The second D level of three bosons on a centre of charge 12, from its neighbours in Z

Three identical spinless bosons of unit mass and charge −1 move around a fixed charge Z = 12. In the continuum and in atomic units, H = Σᵢ(pᵢ²/2 − 12/rᵢ) + Σᵢ<ⱼ 1/rᵢⱼ. The sector D has L = 2 and even parity, with multiplets at E₁ ≤ E₂ ≤ …. Separate calculations give lower bounds on Y = E₁ + E₂ for two other values of the attracting charge Z, and for each two orthonormal trial states whose sums have kinetic energy at most T, ⟨Σ1/rᵢ⟩ at least A and repulsion at most B:
Z | Y ≥ | T | A | B
10 | −193.37145 | 193.36878 | 40.13878 | 14.65028
18 | −648.03869 | 648.03326 | 73.52741 | 27.42682
For Z = 12 it's also known that −142.22750 ≤ E₁ ≤ −142.20289.
What do these prove about E₂ at Z = 12, with no new integrals?

Bounds are rounded outwards (lower ones down, upper ones up), with square roots rounded up and Y/Z² down. Gaps come from the printed bounds.

E₂ isn't a minimum over states, but by Ky Fan's principle Y is a minimum over orthonormal pairs (in one component of each multiplet), so each row gives an upper bound T − 12A + B. Shrinking all lengths by s makes that s²T − s(12A − B), whose least value is −(12A − B)²/(4T).
From Z = 10: 12A − B = 467.01508, so Y ≤ −273.64630 as it stands, and Y ≤ −281.97815 at s ≈ 1.2076.
From Z = 18: 12A − B = 854.90210, so Y ≤ −206.86884 as it stands, and Y ≤ −281.95219 at s ≈ 0.6596.

Without repulsion the sector begins with 1s²3d at −152; 1s²4d at −148.5, so Y ≥ −(601/288)Z² ≥ −300.5. Gaps below are measured from −281.97815, relative to the 18.52185 between these two.

1. In lengths 1/Z, H/Z² has a unit attracting charge and a positive repulsion of strength 1/Z. So Y/Z² can only rise as Z falls, and Y ≥ (2/3)² × (−648.03869) ≥ −288.01720, a gap of 33%.
2. A minimum of linear functions of Z is concave, and lies above its chords. As 12 = (3/4)·10 + (1/4)·18, Y ≥ (3/4)(−193.37145) + (1/4)(−648.03869) ≥ −307.03826, a gap of 135%. Even −(601/288)Z² alone would lose (601/288) × 2 × 6 = 25.0 to this chord, against the 25.1 lost here.
3. Likewise Y/Z² is concave in 1/Z. As 1/12 = (5/8)/10 + (3/8)/18, Y ≥ 144[(5/8)(−1.93371450) + (3/8)(−2.00011942)] ≥ −282.04076, a gap of 0.34%.
4. By the dilation above, √(−Y) is a maximum of the linear functions (ZA − B)/(2√T), so it's convex in Z. Then √(−Y) ≤ (3/4) × 13.9058064 + (1/4) × 25.4566041, and Y ≥ −282.02184, a gap of 0.24%.
5. Its slope never exceeds the limit √(601/288), so Z = 10 alone gives √(−Y) ≤ 13.9058064 + 2 × 1.4445780, and Y ≥ −282.07077, a gap of 0.50%.

Thus −282.02184 ≤ Y ≤ −281.97815, by step 4. Subtracting the opposite bounds on E₁ gives −139.81895 ≤ E₂ ≤ −139.75065, and E₂ − E₁ ≥ 2.38394. Uncertified, an interpolation of separate variational energies at Z = 4, 6, 10 and 18 gives Y ≈ −281.99350, and step 4 with those energies as inputs gives −282.01858. So of the gap of 0.04369, about 0.01535 is in the borrowed trial states, 0.02508 in the chord and 0.00326 in the given lower bounds.